Two-electron density-matrix bounds for stibine (SbH₃) with Sb–H at 3.4 Å, (8e, 7o)

The model geometry is C3v, with these bond lengths in Å: each Sb–H 1.72. Angle: H1–Sb–H2 91°. From there Sb–H1, Sb–H2 and Sb–H3 are set to 3.4 Å, the pieces moving rigidly. H is the Coulomb Hamiltonian of 8 electrons in the 7 natural orbitals of a ¹A′ CASSCF/def2-SVP (core potential on Sb) solution, with 9 inner orbitals (6 a′, 3 a″) kept full. This finite model is defined by its integrals in double precision, and its lower bounds say nothing about the continuum.

Orbitals (Cs labels; main atomic weights):
1 (a′): Sb 5s
2 (a′): σ(Sb–H1); Sb 5p 50%, H1 1s 34%
3 (a″): σ(Sb–H2, Sb–H3); H2/H3 1s 50%, Sb 5p 50%
4 (a′): σ(Sb–H); H 1s 50%, Sb 5p 50%
5 (a′): σ*(Sb–H); Sb 5p 50%, H 1s 50%
6 (a′): σ*(Sb–H1); Sb 5p 50%, H1 1s 33%
7 (a″): σ*(Sb–H2, Sb–H3); Sb 5p 50%, H2/H3 1s 49%

The determinant Φ with occupations |2222000⟩ lies at −240.4397 hartree. E is H's lowest singlet eigenvalue, in millihartree (mEh) from there, and −E will be called the correlation energy. How closely does each positivity condition bound E, and what does it forbid?

Energy bounds are rounded outwards (lower ones down, upper ones up). The gaps and percentages that follow come from the printed numbers, and are rounded down where marked ≥.

⟨H⟩ is linear in the one- and two-electron density matrices (the moments), so its minimum under conditions that every state obeys is a lower bound, here certified in interval arithmetic. The minimizing moments are called the optimum. With annihilators a, occupations n = a†a and their total N, ⟨B†B⟩ ≥ 0 for any linear combination B of monomials aa (D), a†a† (Q) or a†a (G). For aaa (T1) or a†aa (T2), the three-electron terms cancel in ⟨B†B + BB†⟩ ≥ 0. The moments are spin-invariant, and obey the sum rules ⟨X(N − 8)⟩ = ⟨XS_z⟩ = 0 for X = 1 or a†a. So the 8 electrons form 10 singlet and 18 triplet pairs, and the 6 holes 6 and 9. The 365 distinct moments fill blocks of these sizes.
operators | A′ | A″
D, Q, spin 0 | 18 | 10
D, Q, spin 1 | 11 | 10
G, spin 0 | 29 | 20
G, spin 1 | 29 | 20
T1, spin 1/2 | 60 | 52
T1, spin 3/2 | 15 | 20
T2, spin 1/2 | 185 | 158
T2, spin 3/2 | 75 | 72

H couples Φ by V = 121 mEh to a function with occupations |2121110⟩ that lies Δ = 265 above it, so those two alone reach about Δ/2 − √(V² + Δ²/4) = −47. Full CI (260 ¹A′ functions) gives a state Ψ with the leading weights |2222000⟩ 0.224, |2121110⟩ 0.101, |2211101⟩ 0.101, |2112011⟩ 0.085, |2022020⟩ 0.076, |2202002⟩ 0.076 and occupations 1.999, 1.299, 1.299, 1.295, 0.705, 0.702, 0.702. With such a weight, Φ may lie well above the Hartree–Fock determinant, which would make relative gaps look smaller. Ψ proves E ≤ −339.167 and is numerically exact, so a lower bound's gap to that is its own slack. Among cheaper upper bounds, CISD (51 functions) gives −229, CISDT (134 functions) gives −231 and CISDTQ (222 functions) gives −326.4.

In the ladder, Pauli caps each spin orbital at one electron. An eigenvalue is the least value of a condition's mean square over B with coefficients of norm 1, and the last column has those below −10⁻⁵ of the next two conditions, at each optimum.
conditions | E ≥ | gap | gap over −E | seconds | eigenvalues
D | −2399 | 2059.833 | 607% | 0.05 | Q −2.6, G −6.3
D+Pauli | −1924 | 1584.833 | 467% | 0.04 | Q −0.99, G −4.2
DQ | −692 | 352.833 | 104% | 0.05 | G −2.0, T1 −0.50
DG | −375.3 | 36.133 | 11% | 0.07 | Q −0.17, T1 −0.088
DQG | −345.91 | 6.743 | 2.0% | 0.1 | T1 −0.061, T2 −0.10
DQG+T1 | −340.931 | 1.764 | 0.52% | 0.3 | T2 −0.026
DQG+T2 | −339.439 | 0.272 | 0.080% | 1.3 | T1 −0.00010
DQG+T1+T2 | −339.420 | 0.253 | 0.075% | 1.3 | –

D alone lets orbital 1 [Sb 5s] hold 3.56 electrons, and Pauli closes 23% of the D gap.

The D+Pauli optimum violates Q, for example on orbital 1 [Sb 5s]. For B = a†₁↑a†₁↓, B†B = (1−n₁↑)(1−n₁↓) = 1 − n₁↑ − n₁↓ + n₁↑n₁↓ has the rounded mean 0.000 in Ψ, but −0.973 in that optimum. In all, Q closes 78% of the D+Pauli gap. Imposing this inequality alone gives E ≥ −1792, or 11% of the gain from Q.

The DQ optimum violates G, for example on orbitals 2 [σ(Sb–H1)] and 6 [σ*(Sb–H1)]. For B = a†₂↑a₆↑, B†B = (1−n₂↑)n₆↑ = n₆↑ − n₂↑n₆↑ has the mean 0.257 in Ψ, but −0.500 in that optimum. In all, G closes 98% of the DQ gap. Imposing this inequality alone gains next to nothing. All of G on these 2 orbitals gains next to nothing.

The DG optimum violates Q, for example on orbitals 1 [Sb 5s], 3 [σ(Sb–H2, Sb–H3)] and 7 [σ*(Sb–H2, Sb–H3)]. Take B₁ = a†₇↑a†₇↓, B₂ = a†₃↑a†₃↓ and B₃ = a†₁↑a†₁↓.
rounded mean of | Ψ | DG
B₁†B₁ = (1−n₇↑)(1−n₇↓) = 1 − n₇↑ − n₇↓ + n₇↑n₇↓ | 0.511 | 0.548
B₂†B₂ = (1−n₃↑)(1−n₃↓) = 1 − n₃↑ − n₃↓ + n₃↑n₃↓ | 0.213 | 0.174
B₃†B₃ = (1−n₁↑)(1−n₁↓) = 1 − n₁↑ − n₁↓ + n₁↑n₁↓ | 0.000 | 0.030
B₁†B₂ = a₇↓a₇↑a†₃↑a†₃↓ = a†₃↑a†₃↓a₇↓a₇↑ | −0.324 | −0.313
B₁†B₃ = a₇↓a₇↑a†₁↑a†₁↓ = a†₁↑a†₁↓a₇↓a₇↑ | −0.008 | −0.114
B₂†B₃ = a₃↓a₃↑a†₁↑a†₁↓ = a†₁↑a†₁↓a₃↓a₃↑ | 0.006 | −0.022
For B = B₁ + B₂ + B₃, the last column gives ⟨B†B⟩ = 0.548 + 0.174 + 0.030 − 2×0.313 − 2×0.114 − 2×0.022 = −0.146, against 0.072 in Ψ. In all, Q closes 81% of the DG gap. Imposing this 3×3 block alone gives E ≥ −375.1, or 0.7% of the gain from Q. All of Q on these 3 orbitals gives E ≥ −370.0, or 18% of that gain.

The DQG optimum violates T1, for example on orbitals 3 [σ(Sb–H2, Sb–H3)], 5 [σ*(Sb–H)] and 7 [σ*(Sb–H2, Sb–H3)]. Take B₁ = a₅↓a₅↑a₃↑ and B₂ = a₇↓a₇↑a₃↑ (braces are anticommutators).
rounded mean of | Ψ | DQG
{B₁†, B₁} = n₃↑n₅↑n₅↓ + (1−n₃↑)(1−n₅↑)(1−n₅↓) = 1 − n₃↑ − n₅↑ − n₅↓ + n₃↑n₅↑ + n₃↑n₅↓ + n₅↑n₅↓ | 0.276 | 0.220
{B₂†, B₂} = n₃↑n₇↑n₇↓ + (1−n₃↑)(1−n₇↑)(1−n₇↓) | 0.005 | 0.000
{B₁†, B₂} = [n₃↑ + (1−n₃↑)]a†₅↑a†₅↓a₇↓a₇↑ = a†₅↑a†₅↓a₇↓a₇↑ | 0.023 | 0.070
In the last column B₂ has a mean square of about zero, which by Cauchy–Schwarz leaves no room for such a cross term. For B = B₁ − 3B₂, ⟨B†B + BB†⟩ = 0.220 + 9×0.000 − 6×0.070 = −0.200, against 0.183 in Ψ. In all, T1 closes 74% of the DQG gap. Imposing this 2×2 block alone gives E ≥ −345.76, or 3.0% of the gain from T1. All of T1 on these 3 orbitals gives E ≥ −345.69, or 4.4% of that gain.

The DQG optimum violates T2, for example on orbitals 2 [σ(Sb–H1)], 5 [σ*(Sb–H)], 6 [σ*(Sb–H1)] and 7 [σ*(Sb–H2, Sb–H3)]. Take B₁ = a†₆↓a₅↑a₂↓, B₂ = a†₇↓a₇↑a₂↓ and B₃ = a†₅↓a₆↑a₂↓.
rounded mean of | Ψ | DQG
{B₁†, B₁} = n₂↓n₅↑(1−n₆↓) + (1−n₂↓)(1−n₅↑)n₆↓ = n₆↓ + n₂↓n₅↑ − n₂↓n₆↓ − n₅↑n₆↓ | 0.324 | 0.264
{B₂†, B₂} = n₂↓n₇↑(1−n₇↓) + (1−n₂↓)(1−n₇↑)n₇↓ | 0.175 | 0.123
{B₃†, B₃} = n₂↓(1−n₅↓)n₆↑ + (1−n₂↓)n₅↓(1−n₆↑) | 0.042 | 0.013
{B₁†, B₂} = [n₂↓ + (1−n₂↓)]a†₅↑a†₇↓a₇↑a₆↓ = a†₅↑a†₇↓a₇↑a₆↓ | 0.016 | 0.046
{B₁†, B₃} = −[n₂↓ + (1−n₂↓)]a†₅↑a†₅↓a₆↓a₆↑ = −a†₅↑a†₅↓a₆↓a₆↑ | −0.023 | −0.070
{B₂†, B₃} = [n₂↓ + (1−n₂↓)]a†₅↓a†₇↑a₇↓a₆↑ = a†₅↓a†₇↑a₇↓a₆↑ | 0.016 | 0.046
For B = B₁ − B₂ + 2B₃, the last column gives ⟨B†B + BB†⟩ = 0.264 + 0.123 + 4×0.013 − 2×0.046 − 4×0.070 − 4×0.046 = −0.117, against 0.479 in Ψ. In all, T2 closes 96% of the DQG gap. Imposing this 3×3 block alone gives E ≥ −345.68, or 3.6% of the gain from T2. All of T2 on these 4 orbitals gives E ≥ −344.57, or 21% of that gain.

The DQG+T1 optimum violates T2, for example on orbitals 1 [Sb 5s] and 5 [σ*(Sb–H)]. For B = a†₁↓a₅↑a₁↑, {B†, B} = n₁↑(1−n₁↓)n₅↑ + (1−n₁↑)n₁↓(1−n₅↑) = n₁↓ − n₁↑n₁↓ + n₁↑n₅↑ − n₁↓n₅↑ has the mean 0.00014 in Ψ, but −0.00012 in that optimum. In all, T2 closes 86% of the DQG+T1 gap. Imposing this inequality alone gives E ≥ −340.929, or 0.1% of the gain from T2. All of T2 on these 2 orbitals gives E ≥ −340.929, or 0.1% of that gain.

The optima's moments, here and above, are uncertified. In this selection, n with no arrow counts both spins, and S is an orbital's spin.
rounded mean of | Ψ | DQG+T1+T2 | DQG+T1 | DQG | DQ
n₁ | 1.999 | 1.999 | 1.997 | 1.997 | 1.813
n₂, n₃ | 1.299 | 1.301 | 1.319 | 1.354 | 1.000
n₄ | 1.295 | 1.297 | 1.311 | 1.351 | 1.098
n₅ | 0.705 | 0.703 | 0.689 | 0.651 | 1.088
n₆, n₇ | 0.702 | 0.700 | 0.682 | 0.647 | 1.000
a†₆↑a†₆↓a₂↓a₂↑ | −0.324 | −0.324 | −0.336 | −0.344 | −0.249
a†₅↑a†₅↓a₄↓a₄↑ | −0.311 | −0.310 | −0.322 | −0.310 | 0.000
a†₆↑a†₆↓a₄↓a₄↑ | −0.029 | −0.029 | −0.029 | −0.080 | 0.000
S₂·S₄ | −0.087 | −0.090 | −0.089 | −0.105 | −0.005
S₄·S₅ | 0.071 | 0.071 | 0.061 | 0.069 | 0.610

So −339.420 ≤ E ≤ −339.167. CISD provably holds at least 229/345.91 ≥ 66.2% of the correlation energy by DQG, and 229/339.420 ≥ 67.4% by DQG+T1+T2.